Handy–Bessis bounds for the potential −2/r + 0.5r⁴ (four dimensions, ℓ = 1)

A particle in four dimensions has H = p² + V(r), with V = −2/r + 0.5r⁴ and ħ = 2m = 1. Its angular momentum is ℓ = 1. Bound the lowest level of this sector, E₀.

Bounds, including derived ones, are rounded outwards (lower ones down, upper ones up). Widths come from the printed numbers.

The reduced radial function u obeys −u″ + Uu = Eu, with U = 3.75r⁻² − 2r⁻¹ + 0.5r⁴, and vanishes at the origin like r^(5/2). The lowest state has no node, so μₜ = ∫rᵗ Gu dr, with G = r^(5/2), are the moments of a positive measure. For a test function Gh, (H − E)Gh = GR with
  R = −h″ − 5r⁻¹h′ + (0.5r⁴ − 2r⁻¹ − E)h.
At E = E₀, ∫GRu dr = 0. Taking h = rᵗ gives
  0.5μₜ₊₄ − Eμₜ − 2μₜ₋₁ − t(t + 4)μₜ₋₂ = 0
With μ₀ = 1, in terms of E, μ₁, μ₋₁, μ₂ and μ₃,
  μ₄ = 2E + 4μ₋₁
  μ₅ = 4 + 2Eμ₁ + 10μ₋₁
  μ₆ = 24 + 4μ₁ + 2Eμ₂
  μ₇ = 42μ₁ + 4μ₂ + 2Eμ₃

Their Hankel matrix must be positive, also when weighted by r⁻¹. For instance,
  μ₂μ₄ − μ₃² = 2Eμ₂ + 4μ₂μ₋₁ − μ₃² ≥ 0
  μ₃μ₅ − μ₄² = −4E² + 4μ₃ − 16Eμ₋₁ + 2Eμ₁μ₃ + 10μ₃μ₋₁ − 16μ₋₁² ≥ 0
Where that fails, some h has R > 0, which the integral above forbids at E₀. At E = 4,
  h = r² − 4.6r + 5.55
  h′ = 2r − 4.6
  h″ = 2
  R = 0.5r⁶ − 2.3r⁵ + 2.775r⁴ − 4r² + 16.4r − 25 + 11.9r⁻¹
R is positive for r > 0, with minimum 0.25 at r ≈ 1.06. As h > 0 too, the local energy E + R/h exceeds E, and E₀ > 4 (Barta).
At E = 7,
  h = r⁴ − 6r³ + 9r² + 6r − 16.1
  h′ = 4r³ − 18r² + 18r + 6
  h″ = 12r² − 36r + 18
  R = 0.5r⁸ − 3r⁷ + 4.5r⁶ + 3r⁵ − 15.05r⁴ + 40r³ − 83r² + 66r − 7.3 + 2.2r⁻¹
R is positive for r > 0, with minimum 0.14 at r ≈ 1.70. Here h changes sign at r ≈ 2.05. Kept only where h < 0, so that hR < 0, the test function is a trial state of energy below E, so E₀ < 7.
The table has the best bounds found as more moments are used, each with an exactly checked h. Diagonalization guides the search for E. The interval's width is relative to the first excitation energy in this sector, E₁ − E₀ ≈ 7.41.

moments up to | matrix size | E₀ | width | seconds
r⁴ | 3 | none | — | 0.02
r⁶ | 4 | ≥ 4.2 | — | 0.03
r⁸ | 5 | [4.7, 6.7] | 0.27 | 0.03
r¹⁰ | 6 | [5.26, 5.57] | 0.042 | 0.04
r¹² | 7 | [5.396, 5.454] | 0.0078 | 0.05
r¹⁴ | 8 | [5.413, 5.4239] | 0.0015 | 0.08
r¹⁶ | 9 | [5.4194, 5.4213] | 2.6×10⁻⁴ | 0.1
r²⁰ | 11 | [5.419989, 5.42007] | 1.1×10⁻⁵ | 0.2
r²⁴ | 13 | [5.42000407, 5.4200066] | 3.4×10⁻⁷ | 0.2
r²⁸ | 15 | [5.42000445, 5.42000454] | 1.2×10⁻⁸ | 0.3

With moments up to r¹⁰: without the matrix weighted by r⁻¹, only E₀ ≥ 4.2 is found. Any positive factor may multiply both the measure and the test function, which changes the recursion. With moments up to r¹⁰, and factors scaled to the diagonalized state's size:

factor | E₀ | width
exp(−r) | [5.34, 5.57] | 0.031
exp(−2r) | [5.24, 5.465] | 0.030
exp(−6r) | [5.17, 6.1] | 0.13
exp(−0.3r²) | [5.397, 5.461] | 0.0086
exp(−r²) | [5.409, 5.426] | 0.0023
exp(−2r²) | [−25.5, 6.2] | 4.3

With the factor exp(−r²),
  R = −h″ + (4r − 5r⁻¹)h′ + (0.5r⁴ − 4r² + 12 − 2r⁻¹ − E)h
  0.5μₜ₊₄ − 4μₜ₊₂ + [4(t + 3) − E]μₜ − 2μₜ₋₁ − t(t + 4)μₜ₋₂ = 0
At E = 5.3,
  h = r⁴ − 20r³ + 200r² − 170r + 380
  h′ = 4r³ − 60r² + 400r − 170
  h″ = 12r² − 120r + 400
  R = 0.5r⁸ − 10r⁷ + 96r⁶ − 5r⁵ − 587.3r⁴ + 304r³ + 1428r² − 1799r + 486 + 90r⁻¹
R is positive for r > 0, with minimum 2.8 at r ≈ 0.950. Also h > 0, so E₀ > 5.3.
At E = 5.47,
  h = r⁴ − 4r³ + 3.8r² − 3r − 5.3
  h′ = 4r³ − 12r² + 7.6r − 3
  h″ = 12r² − 24r + 7.6
  R = 0.5r⁸ − 2r⁷ − 2.1r⁶ + 14.5r⁵ + 4.68r⁴ − 64.12r³ + 52.414r² + 44.81r − 74.209 + 25.6r⁻¹
R is positive for r > 0, with minimum 0.036 at r ≈ 1.35. Here h changes sign at r ≈ 3.27, so E₀ < 5.47.

moments up to | E₀ with this factor | width | seconds
r⁴ | none | — | 0.03
r⁶ | [5.20, 6.7] | 0.20 | 0.05
r⁸ | [5.32, 5.455] | 0.018 | 0.05
r¹⁰ | [5.409, 5.426] | 0.0023 | 0.05
r¹² | [5.41979, 5.4218] | 2.7×10⁻⁴ | 0.06
r¹⁴ | [5.41982, 5.420042] | 3.0×10⁻⁵ | 0.07
r¹⁶ | [5.419992, 5.420016] | 3.2×10⁻⁶ | 0.08
r²⁰ | [5.42000418, 5.42000450] | 4.3×10⁻⁸ | 0.1

Together, these bounds put E₀ in [5.42000445, 5.42000450].

Let E* be the lowest level for ℓ = 2. With test functions r^(7/2) exp(−r²) h,
  R = −h″ + (4r − 7r⁻¹)h′ + (0.5r⁴ − 4r² + 16 − 2r⁻¹ − E)h
  0.5μₜ₊₄ − 4μₜ₊₂ + [4(t + 4) − E]μₜ − 2μₜ₋₁ − t(t + 6)μₜ₋₂ = 0
  μ₄ = −32 + 2E + 4μ₋₁ + 8μ₂
  μ₅ = 4 − 40μ₁ + 2Eμ₁ + 14μ₋₁ + 8μ₃
  μ₆ = −224 + 16E + 4μ₁ + 32μ₋₁ + 16μ₂ + 2Eμ₂
At E = 8.3,
  h = r² − r + 3
  h′ = 2r − 1
  h″ = 2
  R = 0.5r⁶ − 0.5r⁵ − 2.5r⁴ + 4r³ + 3.7r² − 13.7r + 9.1 + r⁻¹
R is positive for r > 0, with minimum 0.28 at r ≈ 1.48. Also h > 0, so E* > 8.3.
At E = 8.78,
  h = r⁴ − 4r³ + 4.33r² − 3.8r − 4.92
  h′ = 4r³ − 12r² + 8.66r − 3.8
  h″ = 12r² − 24r + 8.66
  R = 0.5r⁸ − 2r⁷ − 1.835r⁶ + 14.1r⁵ + 3.44r⁴ − 63.68r³ + 53.5826r² + 56.704r − 97.2024 + 36.44r⁻¹
R is positive for r > 0, with minimum 0.015 at r ≈ 1.49. Here h changes sign at r ≈ 3.17, so E* < 8.78.
Moments up to r²⁰ put E* in [8.75895847, 8.75895883], and E* − E₀ in [3.33895397, 3.33895438].